Sharing out the kinetic energy in He₂H₃⁶⁺ as a piece of the body-centred cubic lattice

Nuclei 1–5, of charges 1, 2, 1, 2, 1, are fixed at (0,0,1), (1,1,0), (1,1,2), (1,1,4) and (2,2,3), in units of 0.8/√3. An electron in ℝ³, at distances r₁, …, r₅ from them, has H = −½Δ − 1/r₁ − 2/r₂ − 1/r₃ − 2/r₄ − 1/r₅ in atomic units. How well do fragments of fewer than 5 nuclei bound its ground energy E from below?

Bounds are rounded outwards (lower ones down, upper ones up). Gaps, and the percentages of them closed, come from the printed bounds.

The point group C₂h makes the sites within {1,5} and {2,4} equivalent. The distances are
site | to 1 | to 2 | to 3 | to 4 | to 5
1 | 0 | 0.8 | 0.8 | 1.53 | 1.6
2 | 0.8 | 0 | 0.924 | 1.85 | 1.53
3 | 0.8 | 0.924 | 0 | 0.924 | 0.8

If H is an average of Hamiltonians with charges on fewer sites, E is at least the average of their ground energies, since H's ground state is a trial state for each of these fragments. If each fragment's weight is shared among its images under C₂h, it's enough to match the total charges 2 on {1,5}, 4 on {2,4} and 1 on {3}. Single atoms do best with charge 7 each and the weights 2/7, 4/7 and 1/7, which gives E ≥ −24.5. For more sites, a search with linear programs picks weights, and charges in steps of 0.5. Beyond pairs it skips some sets of sites, favouring the most spread out. Pairs are certified in spheroidal coordinates, larger fragments by Birman–Schwinger.

With nearest-neighbour pairs:
−½Δ − 2/r₁ − 5/r₂ (sites 0.8 apart) ≥ −15.05, weight 4/5
−½Δ − 2/r₁ − 5/r₃ (sites 0.8 apart) ≥ −15.05, weight 1/5
The charges add up: (4/5)(2) + (1/5)(2) = 2 on {1,5}; (4/5)(5) = 4 on {2,4}; (1/5)(5) = 1 on {3}. So E ≥ −(4/5)(15.05) − (1/5)(15.05) ≥ −15.05.

With all pairs:
−½Δ − 3.5/r₁ − 3.5/r₅ (sites 1.6 apart) ≥ −8.51, weight 2/7
−½Δ − 3.5/r₂ − 3.5/r₃ (sites 0.924 apart) ≥ −10.77, weight 2/7
−½Δ − 3.5/r₂ − 3.5/r₄ (sites 1.85 apart) ≥ −8.13, weight 3/7
The charges add up: (2/7)(7) = 2 on {1,5}; (2/7)(3.5) + (3/7)(7) = 4 on {2,4}; (2/7)(3.5) = 1 on {3}. So E ≥ −(2/7)(8.51) − (2/7)(10.77) − (3/7)(8.13) ≥ −9.00.

With triples:
−½Δ − 2/r₁ − 2.5/r₂ − 3/r₄ (sites 0.8, 1.53, 1.85 apart) ≥ −7.81, weight 2/35
−½Δ − 2.5/r₁ − 2/r₂ − 3/r₅ (sites 0.8, 1.6, 1.53 apart) ≥ −8.04, weight 12/35
−½Δ − 2.5/r₂ − 1.5/r₃ − 2.5/r₄ (sites 0.924, 1.85, 0.924 apart) ≥ −6.76, weight 2/5
−½Δ − 2.5/r₂ − 2/r₃ − 2.5/r₄ ≥ −7.67, weight 1/5
The charges add up: (2/35)(2) + (12/35)(5.5) = 2 on {1,5}; (2/35)(5.5) + (12/35)(2) + (2/5)(5) + (1/5)(5) = 4 on {2,4}; (2/5)(1.5) + (1/5)(2) = 1 on {3}. So E ≥ −(2/35)(7.81) − (12/35)(8.04) − (2/5)(6.76) − (1/5)(7.67) ≥ −7.45.

With quadruples:
−½Δ − 0.5/r₁ − 2/r₂ − 1.5/r₃ − 2/r₄ (sites 0.8, 0.8, 1.53, 0.924, 1.85, 0.924 apart) ≥ −6.03, weight 3/8
−½Δ − 1/r₁ − 1.5/r₂ − 1.5/r₃ − 2/r₄ ≥ −6.02, weight 1/8
−½Δ − 1.5/r₁ − 2/r₂ − 2/r₃ − 2.5/r₄ ≥ −8.89, weight 1/8
−½Δ − 2/r₁ − 2/r₂ − 2/r₄ − 2/r₅ (sites 0.8, 1.53, 1.6, 1.85, 1.53, 0.8 apart) ≥ −7.79, weight 3/8
The charges add up: (3/8)(0.5) + (1/8)(1) + (1/8)(1.5) + (3/8)(4) = 2 on {1,5}; (3/8)(4) + (1/8)(3.5) + (1/8)(4.5) + (3/8)(4) = 4 on {2,4}; (3/8)(1.5) + (1/8)(1.5) + (1/8)(2) = 1 on {3}. So E ≥ −(3/8)(6.03) − (1/8)(6.02) − (1/8)(8.89) − (3/8)(7.79) ≥ −7.05.

All 5 nuclei together, with 13 Sturmian shells each, give −6.8530 ≤ E ≤ −6.8436 in 1.8 s. Gaps are measured from −6.8436.
fragments | site sets tried | lower | gap/(−E) | previous gap closed | added time
atoms | 3 | −24.5 | 258% | – | –
nearest-neighbour pairs | 2 | −15.05 | 120% | 54% | 0.3 s
all pairs | 6 | −9.00 | 32% | 74% | 0.3 s
triples | 5 | −7.45 | 8.9% | 72% | 9.4 s
quadruples | 3 | −7.05 | 3.0% | 66% | 17 s

By weight, the chosen pairs are 1.51 apart, against 1.16 over all 10 pairs. Searching again without one pair and its equivalents takes −9.00 to −10.46 for {2,4}, −9.19 for {1,5} and −9.15 for {2,3}. The pair bound lets each fragment choose its own state, with these uncertified moments:
state | ⟨−½Δ⟩ | ⟨1/r⟩ at 1,5 | ⟨1/r⟩ at 2,4 | ⟨1/r⟩ at 3
{1,5}, charges 3.5, 3.5 | 5.53 | 2.01 | – | –
{2,3}, charges 3.5, 3.5 | 5.64 | – | 2.34 | 2.34
{2,4}, charges 3.5, 3.5 | 5.72 | – | 1.98 | –
all 5 | 2.1 | 1.17 | 1.25 | 1.66
On average they pay 5.64 of kinetic energy for 14.6 of attraction, where the real state pays 2.1 for 8.9.

The nuclei repel by at least 17.23, so the −15.05 from nearest-neighbour pairs, unlike the atoms' bound, puts this geometry above −2, the energy of He⁺ and 4 distant bare nuclei.